Four electrons on a sphere around a monopole

Four electrons move on a continuous sphere of radius R = 3 bohr, pierced evenly by four flux quanta (all Landau levels, no Zeeman term). In units of R and ħ²/mR², and with kinetic momenta π, H = Σ½πᵢ² + ΣV over six pairs, with V = 3/r along the chord r. E is the lowest level with S = 0, L = 3.

Bounds are rounded outwards (lower ones down, upper ones up). Gaps come from the printed numbers.

Shells l = 2, 3, 4, 5, … have energies 1, 4, 8, 13, … This symmetry first occurs in the configuration (2)⁴, and has 1, 6, 9, 6, 9, 22, 6, … multiplets at kinetic energies 4, 7, 10, 11, 13, 14, 16, … So r ≤ 2 gives E ≥ 4 + 6 × 1.5 = 13.

In Legendre polynomials 1/r = ΣPₖ and r = 4/3 − (4/5)P₁ − (4/21)P₂ − (4/45)P₃ − (4/77)P₄ − … By exchange symmetry and angular momentum J, that state and the first of some other symmetries have these numbers of pairs.
pair | J | ⟨1/r⟩ = ⟨P₀⟩ + ⟨P₁⟩ + … | ⟨r⟩ | S = 0, L = 3 | S = 2, L = 2 | S = 1, L = 2 | S = 1, L = 4
(2)², antisymmetric | 1 | 1 − 5/9 + 1/7 + 0 − 1/189 = 110/189 | 520/297 | 3/2 | 9/5 | 9/5 | 11/10
(2)², antisymmetric | 3 | 1 + 0 − 8/49 − 5/196 − 1/1764 = 715/882 | 2210/1617 | 3/2 | 21/5 | 11/5 | 29/10
(2)², symmetric | 2 | 1 − 1/3 − 3/49 + 2/49 + 1/441 = 286/441 | 2600/1617 | 3/2 | 0 | 8/7 | 9/14
(2)², symmetric | 4 | 1 + 4/9 + 4/49 + 1/196 + 1/15876 ≈ 1.5312 | 0.96177 | 3/2 | 0 | 6/7 | 19/14
For S = 0, L = 3, first order is 4 + 3 × (0.8730 + 1.2160 + 0.9728 + 2.2968), so E ≤ 20.076. Bazley's V ≥ Π(ΠV⁻¹Π)⁻¹Π, with Π projecting on this configuration, puts 1/⟨r⟩ for ⟨1/r⟩, giving 4 + 3 × (0.8567 + 1.0975 + 0.9329 + 1.5596) ≈ 17.340, but the untouched levels start at 7, so only that much is proved.

Projecting V + c on all products under a kinetic cut leaves the others above cut − 6c. For example 1/(V + 1.1) ≈ 0.289 − 0.129P₁ − 0.0509P₂ − 0.0266P₃ − … Against Rayleigh–Ritz there, relative to the Coulomb shift 14.1:
cut | multiplets | c | lower | upper | gap | time
10 | 7 | 0 | 10.000 | 18.589 | 61% | 40 ms
14 | 31 | 0 | 14.000 | 18.213 | 30% | 0.17 s
19 | 95 | 0.1 | 17.958 | 18.104 | 1.0% | 0.45 s
25 | 219 | 1.1 | 17.990 | 18.081 | 0.65% | 6.9 s (with set-up for all rows)
At the last cut c = 0 would give 17.981. Altogether 17.990 ≤ E ≤ 18.081. In the trial state's main configurations, the projected (and trial) state has weight 0.763 (0.725) in (2)⁴, 0.198 (0.223) in (2)³(3), 0.024 (0.031) in (2)²(3)², 0.006 (0.008) in (2)³(4) and 0.005 (0.007) in (2)²(3)(4), and its pairs average P₁ ≈ −0.200 (−0.204), P₂ ≈ −0.078 (−0.085) and P₃ ≈ 0.011 (0.009).

The same method encloses those other symmetries' lowest levels.
symmetry | first in | first order | lowest level | against E
S = 2, L = 2 | (2)⁴ | 4 + 3 × (1.0476 + 3.4048) ≈ 17.357 | [16.968, 16.993] | 0.997 to 1.113 below
S = 1, L = 2 | (2)⁴ | 4 + 3 × (1.0476 + 1.7834 + 0.7412 + 1.3125) ≈ 18.654 | [17.337, 17.430] | 0.560 to 0.744 below
S = 1, L = 4 | (2)⁴ | 4 + 3 × (0.6402 + 2.3509 + 0.4169 + 2.0781) ≈ 20.458 | [18.33, 18.47] | 0.249 to 0.480 above